Three bosons on a ring with two barriers

Three bosons (ħ = m = 1) move in the continuum on a ring of circumference 4, with −2 ≤ x ≤ 2, in the potential v(x) = 0.2χ[−1.5, −0.5] + 2χ[0.5, 1.5], where χ is 1 on its interval and 0 elsewhere. They have the Gaussian repulsion w(r) = exp(−4r²) along the chord r = (4/π)|sin(πΔx/4)|. E is the lowest level without flux. What does a flux Φ of half a quantum do?

Bounds, including those on w and one-particle levels, are rounded outwards (lower ones down, upper ones up). Tabulated gaps come from the printed numbers.

The lowest one-particle levels are:
Φ | orbital | free wavenumber | energy to first order in v | certified at least
0 | 1 | 0 | 0 + 0.550 | 0.344
0 | 2, 3 | ±(1/2)π | 1.234 + 0.550 ± 0.350 | 1.403, 2.173
0 | 4, 5 | ±π | 4.935 + 0.550 ± 0 | 5.446, 5.606
½ | 1, 2 | ±(1/4)π | 0.308 + 0.550 ± 0.405 | 0.445, 1.010
Dropping w gives E ≥ 3 × 0.344 = 1.032, and w ≥ w(4/π) ≥ 0.001 for each of three pairs raises that to 1.035.

A preliminary trial state gives E ≤ 1.78. Bazley's inequality w ≥ P[P(w + c)⁻¹P]⁻¹P − c holds for any projection P and shift c > 0. If P keeps the orbital products with energy under the cutoff 1.78 + 3c, all others stay at or above 1.78, and a finite matrix gives the bound. Projected singly, the pairs in the orbitals (1,1,1), even or odd under exchange, would trade means for harmonic means:
pair | number | ⟨w⟩ | 1/⟨1/(w + 0.3)⟩ − 0.3
(1,1) even | 3 | 0.285 | 0.142
First order is about 1.032 + 3 × 0.285 ≈ 1.887. The cutoff 2.68 keeps two states and gives 1.460. The best trial state's main configurations in the first eight orbitals have these uncertified weights.
orbitals | energy | in that matrix's lowest state | in the best trial state
(1,1,1) | 3 × 0.344 = 1.032 | 1.0000 | 0.9589
(1,2,2) | 0.344 + 2 × 1.403 = 3.150 | left out | 0.0190
(1,1,3) | 2 × 0.344 + 2.173 = 2.861 | left out | 0.0179
(1,3,3) | 0.344 + 2 × 2.173 = 4.690 | left out | 0.0033
(1,4,4) | 0.344 + 2 × 5.446 = 11.236 | left out | 0.0003
all others | – | under 0.0005 | 0.0006

Rayleigh–Ritz gives upper bounds, and gaps are relative to w's effect, 0.745.
c | cutoff | states | lower | upper | gap | time
0.3 | 2.68 | 2 | 1.46 | 1.89 | 58% | 20 ms
1 | 4.78 | 7 | 1.719 | 1.786 | 9.0% | 30 ms
3 | 10.78 | 22 | 1.762 | 1.783 | 2.8% | 30 ms
7 | 22.78 | 67 | 1.7758 | 1.7776 | 0.24% | 30 ms
15 | 46.78 | 201 | 1.777019 | 1.777088 | 0.0093% | 50 ms
30 | 91.78 | 516 | 1.777027 | 1.777085 | 0.0078% | 0.14 s
So 1.777027 ≤ E ≤ 1.777085. Even without w, the enclosures of the orbital energies would leave a gap of 4.4×10⁻⁵. The trial state has ⟨Σw⟩ ≈ 0.650 and largest natural occupations 2.951, 0.038, 0.010, 0.001.

The same method encloses the other state.
state | bound without w | main orbitals and weight | lower | upper | minus E
lowest level at Φ = ½ | 1.335 | (1,1,1), 93% | 2.209015 | 2.209051 | [0.431930, 0.432024]
The flux raises the ground state by between 0.431930 and 0.432024.

Other repulsions give:
w | ground state at Φ = 0 | at Φ = ½ | shift
0.1 exp(−4r²) | [1.11781, 1.11786] | [1.43532, 1.43536] | [0.31746, 0.31755]
0.25 exp(−4r²) | [1.23952, 1.23958] | [1.57835, 1.57839] | [0.33877, 0.33887]
0.5 exp(−4r²) | [1.43090, 1.43096] | [1.80353, 1.80356] | [0.37257, 0.37266]
1.5 exp(−4r²) | [2.08436, 2.08444] | [2.56428, 2.56433] | [0.47984, 0.47997]